Contact wells on a ring

A particle on a ring of length 7 has H = −d²/dx² − Σgᵢδ(x − xᵢ) (ħ²/2m = 1), with g = (3, 1/2, 1, 2, 1/2) at the points 0, 1, 2, 4, 6. Enclose the lowest energy E₀.

Bounds are rounded outwards (lower ones down, upper ones up). Gaps and percentages come from the rounded numbers as printed.

At fixed values v on the wells, the least ∫(ψ′² + κ²ψ²) is κv·Mv. A stretch of length L adds coth κL to M's diagonal at both ends and −1/sinh κL between them. So E₀ ≥ −κ² exactly when κM − diag g ≥ 0, and as no off-diagonal entry is positive it is enough that κ(Mv)ᵢ ≥ gᵢvᵢ for one positive v. Rational e^κ makes M rational.

κ = ln 8 gives (coth, 1/sinh) = (65/63, 16/63) for L = 1 and (4097/4095, 128/4095) for L = 2. With v = (1, 1, 1, 1, 1),
  (14/9) ln 8 ≥ 3, as (Mv)₁ = 130/63 − 16/63 − 16/63 = 14/9
  (14/9) ln 8 ≥ 1/2, as (Mv)₂ = −16/63 + 130/63 − 16/63 = 14/9
  (1022/585) ln 8 ≥ 1, as (Mv)₃ = −16/63 + 2774/1365 − 128/4095 = 1022/585
  (126/65) ln 8 ≥ 2, as (Mv)₄ = −128/4095 + 8194/4095 − 128/4095 = 126/65
  (1022/585) ln 8 ≥ 1/2, as (Mv)₅ = −16/63 − 128/4095 + 2774/1365 = 1022/585
so E₀ ≥ −ln²8 > −4.33.

κ = ln 5 gives (coth, 1/sinh) = (13/12, 5/12) for L = 1 and (313/312, 25/312) for L = 2. With v = (3, 1, 1, 1, 1),
  (17/3) ln 5 ≥ 9, as (Mv)₁ = 13/2 − 5/12 − 5/12 = 17/3
  (1/2) ln 5 ≥ 1/2, as (Mv)₂ = −5/4 + 13/6 − 5/12 = 1/2
  (62/39) ln 5 ≥ 1, as (Mv)₃ = −5/12 + 217/104 − 25/312 = 62/39
  (24/13) ln 5 ≥ 2, as (Mv)₄ = −25/312 + 313/156 − 25/312 = 24/13
  (59/78) ln 5 ≥ 1/2, as (Mv)₅ = −5/4 − 25/312 + 217/104 = 59/78
so E₀ ≥ −ln²5 > −2.60.

κ = ln(9/2) gives (coth, 1/sinh) = (85/77, 36/77) for L = 1 and (6577/6545, 648/6545) for L = 2. Then v = (3, 1, 0, 0, 1) has Mv = (438/77, 62/77, −36/77, −648/6545, 4622/6545), and κv·Mv = (1314/77 + 62/77 + 4622/6545) ln(9/2) < 27 + 1/2 + 1/2 = Σgv². So E₀ ≤ −ln²(9/2) < −2.26.

So −2.60 ≤ E₀ ≤ −2.26, a gap of 15% of |E₀|. Numerically (uncertified) E₀ ≈ −2.344. On the same scale the lower bounds −4.33 and −2.60 miss it by 85% and 11%, and the upper by 3.6%.